From DQG towards DQG+T1+T2, one inequality at a time: disilene (H₂SiSiH₂) with Si1–Si2 at 4.3 Å, (4e, 4o)

The model geometry is C2h, with these bond lengths in Å: Si1–Si2 2.15; Si1–H1, Si1–H2, Si2–H3, Si2–H4 1.49. Angle: H1–Si1–Si2 120°. Dihedrals: H1–Si1–Si2–H3 31°, H2–Si1–Si2–H3 180°. From there Si1–Si2 is set to 4.3 Å, the pieces moving rigidly. H is the Coulomb Hamiltonian of 4 electrons in the 4 natural orbitals of a ¹Ag CASSCF/cc-pVDZ solution, with 14 inner orbitals (5 ag, 2 bg, 2 au, 5 bu) kept full. This finite model is defined by its integrals in double precision, and its lower bounds say nothing about the continuum.

Orbitals (C2h labels; main atomic weights):
1 (ag): σ(Si1–Si2); Si 3s 50%, Si 3p 48%
2 (bu): σ*(Si1–Si2); Si 3s 53%, Si 3p 44%
3 (ag): π*(Si1–Si2); Si 3p 87%, non-valence 13%
4 (bu): π(Si1–Si2); Si 3p 87%, non-valence 13%

The determinant Φ with occupations |2200⟩ lies at −580.0109 hartree. E is H's lowest singlet eigenvalue, in millihartree (mEh) from there, and −E will be called the correlation energy. Starting from the DQG lower bound, how much does each short violated inequality of type T1 or T2 buy?

Energy bounds are rounded outwards (lower ones down, upper ones up). The gaps and percentages that follow come from the printed numbers, and are rounded up where marked ≤.

⟨H⟩ is linear in the one- and two-electron density matrices (the moments), so its minimum under conditions that every state obeys is a lower bound, here certified in interval arithmetic. The minimizing moments are called the optimum. With annihilators a, occupations n = a†a and their total N, ⟨B†B⟩ ≥ 0 for any linear combination B of monomials aa (D), a†a† (Q) or a†a (G). For aaa (T1) or a†aa (T2), the three-electron terms cancel in ⟨B†B + BB†⟩ ≥ 0. The moments are spin-invariant, and obey the sum rules ⟨X(N − 4)⟩ = ⟨XS_z⟩ = 0 for X = 1 or a†a.

Full CI (12 ¹Ag functions) gives a state Ψ with the leading weights |2200⟩ 0.899, |1111⟩ 0.049, |2020⟩ 0.017, |2002⟩ 0.013, |0202⟩ 0.010, |0220⟩ 0.0096 and occupations 1.906, 1.886, 0.107, 0.101. Ψ proves E ≤ −44.0579 and is numerically exact, so a lower bound's gap to that is its own slack. DQG gives E ≥ −44.1616, a gap of 0.24% of the correlation energy, and DQG+T1+T2 gives E ≥ −44.0580 (≤ 0.00023%, in 0.06 s). Each step below finds a few monomials that expose a violation in the last optimum, imposes the condition on all their combinations (a small block of its matrix), and minimizes again. Progress is given as a share of the way from DQG to DQG+T1+T2. Moments are uncertified, and those of the DQG optimum include the occupations 1.904, 1.887, 0.107, 0.101.

Step 1. The optimum violates T2 on orbitals 1 [σ(Si1–Si2)], 2 [σ*(Si1–Si2)], 3 [π*(Si1–Si2)] and 4 [π(Si1–Si2)]. Take B₁ = a†₂↓a₃↓a₁↑ and B₂ = a†₁↓a₄↓a₁↑ (braces are anticommutators).
rounded mean of | Ψ | DQG
{B₁†, B₁} = n₁↑(1−n₂↓)n₃↓ + (1−n₁↑)n₂↓(1−n₃↓) = n₂↓ − n₁↑n₂↓ + n₁↑n₃↓ − n₂↓n₃↓ | 0.0273 | 0.0276
{B₂†, B₂} = n₁↑(1−n₁↓)n₄↓ + (1−n₁↑)n₁↓(1−n₄↓) | 0.0238 | 0.0164
{B₁†, B₂} = −[n₁↑ + (1−n₁↑)]a†₁↓a†₃↓a₄↓a₂↓ = −a†₁↓a†₃↓a₄↓a₂↓ | 0.0253 | 0.0218
In the last column the cross term's size exceeds the Cauchy–Schwarz limit √(0.0276×0.0164) = 0.0213. For B = 3B₁ − 4B₂, ⟨B†B + BB†⟩ = 9×0.0276 + 16×0.0164 − 24×0.0218 = −0.0124, against 0.0193 in Ψ. Then E ≥ −44.1578, up by 0.0038, and 3.7% of the way.

Step 2. The optimum violates T1 on orbitals 1 [σ(Si1–Si2)], 2 [σ*(Si1–Si2)], 3 [π*(Si1–Si2)] and 4 [π(Si1–Si2)]. Take B₁ = a₃↓a₃↑a₁↑, B₂ = a₄↓a₄↑a₁↑ and B₃ = a₄↓a₂↑a₁↑.
rounded mean of | Ψ | after step 1
{B₁†, B₁} = n₁↑n₃↑n₃↓ + (1−n₁↑)(1−n₃↑)(1−n₃↓) = 1 − n₁↑ − n₃↑ − n₃↓ + n₁↑n₃↑ + n₁↑n₃↓ + n₃↑n₃↓ | 0.0273 | 0.0272
{B₂†, B₂} = n₁↑n₄↑n₄↓ + (1−n₁↑)(1−n₄↑)(1−n₄↓) | 0.0227 | 0.0188
{B₃†, B₃} = n₁↑n₂↑n₄↓ + (1−n₁↑)(1−n₂↑)(1−n₄↓) | 0.0000 | 0.0000
{B₁†, B₂} = [n₁↑ + (1−n₁↑)]a†₃↑a†₃↓a₄↓a₄↑ = a†₃↑a†₃↓a₄↓a₄↑ | 0.0249 | 0.0228
{B₁†, B₃} = [n₁↑ + (1−n₁↑)]a†₃↑a†₃↓a₄↓a₂↑ = a†₃↑a†₃↓a₄↓a₂↑ | −0.0006 | −0.0001
{B₂†, B₃} = [n₁↑n₄↓ − (1−n₁↑)(1−n₄↓)]a†₄↑a₂↑ = −(1 − n₁↑ − n₄↓)a†₄↑a₂↑ | −0.0005 | −0.0011
For B = 2B₁ − 3B₂ − 3B₃, the last column gives ⟨B†B + BB†⟩ = 4×0.0272 + 9×0.0188 + 9×0.0000 − 12×0.0228 + 12×0.0001 − 18×0.0011 = −0.0142, against 0.0129 in Ψ. Then E ≥ −44.1422, up by 0.0156, and 19% of the way.

Step 3. The optimum violates T2 on orbitals 1 [σ(Si1–Si2)], 2 [σ*(Si1–Si2)], 3 [π*(Si1–Si2)] and 4 [π(Si1–Si2)]. Take B₁ = a†₁↓a₄↓a₂↑ and B₂ = a†₂↓a₃↓a₂↑.
rounded mean of | Ψ | after step 2
{B₁†, B₁} = (1−n₁↓)n₂↑n₄↓ + n₁↓(1−n₂↑)(1−n₄↓) = n₁↓ − n₁↓n₂↑ − n₁↓n₄↓ + n₂↑n₄↓ | 0.0273 | 0.0283
{B₂†, B₂} = n₂↑(1−n₂↓)n₃↓ + (1−n₂↑)n₂↓(1−n₃↓) | 0.0238 | 0.0179
{B₁†, B₂} = −[n₂↑ + (1−n₂↑)]a†₂↓a†₄↓a₃↓a₁↓ = −a†₂↓a†₄↓a₃↓a₁↓ | 0.0253 | 0.0231
In the last column the cross term's size exceeds the Cauchy–Schwarz limit √(0.0283×0.0179) = 0.0225. For B = 3B₁ − 4B₂, ⟨B†B + BB†⟩ = 9×0.0283 + 16×0.0179 − 24×0.0231 = −0.0133, against 0.0193 in Ψ. Then E ≥ −44.1364, up by 0.0058, and 24% of the way.

Step 4. The optimum violates T1 on orbitals 1 [σ(Si1–Si2)], 2 [σ*(Si1–Si2)], 3 [π*(Si1–Si2)] and 4 [π(Si1–Si2)]. Take B₁ = a₃↑a₁↓a₁↑, B₂ = a₄↑a₂↑a₁↓ and B₃ = a₄↑a₃↑a₂↓.
rounded mean of | Ψ | after step 3
{B₁†, B₁} = n₁↑n₁↓n₃↑ + (1−n₁↑)(1−n₁↓)(1−n₃↑) = 1 − n₁↑ − n₁↓ − n₃↑ + n₁↑n₁↓ + n₁↑n₃↑ + n₁↓n₃↑ | 0.02728 | 0.02707
{B₂†, B₂} = n₁↓n₂↑n₄↑ + (1−n₁↓)(1−n₂↑)(1−n₄↑) | 0.02379 | 0.01894
{B₃†, B₃} = n₂↓n₃↑n₄↑ + (1−n₂↓)(1−n₃↑)(1−n₄↑) | 0.00004 | 0.00001
{B₁†, B₂} = −[n₁↓ + (1−n₁↓)]a†₁↑a†₃↑a₄↑a₂↑ = −a†₁↑a†₃↑a₄↑a₂↑ | 0.02529 | 0.02266
{B₁†, B₃} = −[n₃↑ + (1−n₃↑)]a†₁↑a†₁↓a₄↑a₂↓ = −a†₁↑a†₁↓a₄↑a₂↓ | 0.00071 | 0.00021
{B₂†, B₃} = [n₄↑ + (1−n₄↑)]a†₁↓a†₂↑a₃↑a₂↓ = a†₁↓a†₂↑a₃↑a₂↓ | 0.00059 | 0.00110
For B = 2B₁ − 2B₂ + 3B₃, the last column gives ⟨B†B + BB†⟩ = 4×0.02707 + 4×0.01894 + 9×0.00001 − 8×0.02266 + 12×0.00021 − 12×0.00110 = −0.00783, against 0.00376 in Ψ. Then E ≥ −44.1194, up by 0.0170, and 41% of the way.

Step 5. The optimum violates T1 on orbitals 1 [σ(Si1–Si2)], 2 [σ*(Si1–Si2)], 3 [π*(Si1–Si2)] and 4 [π(Si1–Si2)]. Take B₁ = a₃↓a₃↑a₁↑, B₂ = a₄↑a₃↓a₂↑ and B₃ = a₄↓a₂↑a₁↑.
rounded mean of | Ψ | after step 4
{B₁†, B₁} = n₁↑n₃↑n₃↓ + (1−n₁↑)(1−n₃↑)(1−n₃↓) = 1 − n₁↑ − n₃↑ − n₃↓ + n₁↑n₃↑ + n₁↑n₃↓ + n₃↑n₃↓ | 0.02728 | 0.02935
{B₂†, B₂} = n₂↑n₃↓n₄↑ + (1−n₂↑)(1−n₃↓)(1−n₄↑) | 0.02379 | 0.02204
{B₃†, B₃} = n₁↑n₂↑n₄↓ + (1−n₁↑)(1−n₂↑)(1−n₄↓) | 0.00004 | 0.00006
{B₁†, B₂} = −[n₃↓ + (1−n₃↓)]a†₁↑a†₃↑a₄↑a₂↑ = −a†₁↑a†₃↑a₄↑a₂↑ | 0.02529 | 0.02542
{B₁†, B₃} = [n₁↑ + (1−n₁↑)]a†₃↑a†₃↓a₄↓a₂↑ = a†₃↑a†₃↓a₄↓a₂↑ | −0.00055 | −0.00067
{B₂†, B₃} = −[n₂↑ + (1−n₂↑)]a†₃↓a†₄↑a₄↓a₁↑ = −a†₃↓a†₄↑a₄↓a₁↑ | −0.00059 | −0.00093
For B = 3B₁ − 4B₂ − 5B₃, the last column gives ⟨B†B + BB†⟩ = 9×0.02935 + 16×0.02204 + 25×0.00006 − 24×0.02542 + 30×0.00067 − 40×0.00093 = −0.00889, against 0.01310 in Ψ. Then E ≥ −44.1144, up by 0.0050, and 46% of the way.

Step 6. The optimum violates T1 on orbitals 1 [σ(Si1–Si2)], 2 [σ*(Si1–Si2)], 3 [π*(Si1–Si2)] and 4 [π(Si1–Si2)]. Take B₁ = a₄↓a₄↑a₃↑, B₂ = a₃↑a₁↓a₁↑ and B₃ = a₃↑a₂↓a₂↑.
rounded mean of | Ψ | after step 5
{B₁†, B₁} = n₃↑n₄↑n₄↓ + (1−n₃↑)(1−n₄↑)(1−n₄↓) = 1 − n₃↑ − n₄↑ − n₄↓ + n₃↑n₄↑ + n₃↑n₄↓ + n₄↑n₄↓ | 0.90137 | 0.90017
{B₂†, B₂} = n₁↑n₁↓n₃↑ + (1−n₁↑)(1−n₁↓)(1−n₃↑) | 0.02728 | 0.02918
{B₃†, B₃} = n₂↑n₂↓n₃↑ + (1−n₂↑)(1−n₂↓)(1−n₃↑) | 0.02272 | 0.02306
{B₁†, B₂} = [n₃↑ + (1−n₃↑)]a†₄↑a†₄↓a₁↓a₁↑ = a†₄↑a†₄↓a₁↓a₁↑ | −0.10343 | −0.10687
{B₁†, B₃} = [n₃↑ + (1−n₃↑)]a†₄↑a†₄↓a₂↓a₂↑ = a†₄↑a†₄↓a₂↓a₂↑ | −0.11380 | −0.11394
{B₂†, B₃} = [n₃↑ + (1−n₃↑)]a†₁↑a†₁↓a₂↓a₂↑ = a†₁↑a†₁↓a₂↓a₂↑ | 0.02440 | 0.02568
For B = B₁ − 15B₂ + 21B₃, the last column gives ⟨B†B + BB†⟩ = 0.90017 + 225×0.02918 + 441×0.02306 + 30×0.10687 − 42×0.11394 − 630×0.02568 = −0.12265, against 0.01019 in Ψ. Then E ≥ −44.1117, up by 0.0027, and 48% of the way.

Step 7. The optimum violates T1 on orbitals 1 [σ(Si1–Si2)], 2 [σ*(Si1–Si2)] and 3 [π*(Si1–Si2)]. For B = a₃↓a₂↑a₁↑, {B†, B} = n₁↑n₂↑n₃↓ + (1−n₁↑)(1−n₂↑)(1−n₃↓) = 1 − n₁↑ − n₂↑ − n₃↓ + n₁↑n₂↑ + n₁↑n₃↓ + n₂↑n₃↓ has the mean 0.00001 in Ψ, but −0.00007 in that optimum. Then E ≥ −44.1100, up by 0.0017, and 50% of the way.

Step 8. The optimum violates T2 on orbitals 1 [σ(Si1–Si2)], 2 [σ*(Si1–Si2)], 3 [π*(Si1–Si2)] and 4 [π(Si1–Si2)]. Take B₁ = a†₃↑a₂↑a₁↑, B₂ = a†₂↓a₃↓a₁↑ and B₃ = a†₁↓a₄↓a₁↑.
rounded mean of | Ψ | after step 7
{B₁†, B₁} = n₁↑n₂↑(1−n₃↑) + (1−n₁↑)(1−n₂↑)n₃↑ = n₃↑ + n₁↑n₂↑ − n₁↑n₃↑ − n₂↑n₃↑ | 0.90141 | 0.89836
{B₂†, B₂} = n₁↑(1−n₂↓)n₃↓ + (1−n₁↑)n₂↓(1−n₃↓) | 0.02729 | 0.02963
{B₃†, B₃} = n₁↑(1−n₁↓)n₄↓ + (1−n₁↑)n₁↓(1−n₄↓) | 0.02380 | 0.02331
{B₁†, B₂} = [n₁↑ + (1−n₁↑)]a†₂↑a†₂↓a₃↓a₃↑ = a†₂↑a†₂↓a₃↓a₃↑ | −0.12834 | −0.13228
{B₁†, B₃} = −[n₁↑ + (1−n₁↑)]a†₁↓a†₂↑a₄↓a₃↑ = −a†₁↓a†₂↑a₄↓a₃↑ | −0.10900 | −0.10628
{B₂†, B₃} = −[n₁↑ + (1−n₁↑)]a†₁↓a†₃↓a₄↓a₂↓ = −a†₁↓a†₃↓a₄↓a₂↓ | 0.02529 | 0.02619
For B = B₁ + 24B₂ − 23B₃, the last column gives ⟨B†B + BB†⟩ = 0.89836 + 576×0.02963 + 529×0.02331 − 48×0.13228 + 46×0.10628 − 1104×0.02619 = −0.07809, against 0.14417 in Ψ. Then E ≥ −44.1079, up by 0.0021, and 52% of the way.

Some later steps, taken in the same way:
step | type | the block's lowest eigenvalue | E ≥ | of the way | gap over −E
10 | T1 | −0.00014 | −44.0994 | 60% | 0.094%
15 | T1 | −0.000026 | −44.0893 | 70% | 0.071%
20 | T1 | −0.000018 | −44.0842 | 75% | 0.060%
30 | T1 | −0.000002 | −44.0819 | 77% | 0.054%

At step 10, withdrawing the block of step 1, 2, 3, 4, 5, 6, 7 or 8 would cost under 0.0001, 0.0087, under 0.0001, under 0.0001, 0.0078, 0.0024, under 0.0001 or 0.0001 mEh. After step 30 the search finds nothing more to add. After step 30, the whole matrices still have an eigenvalue of −0.00003 in T1 and −0.00025 in T2.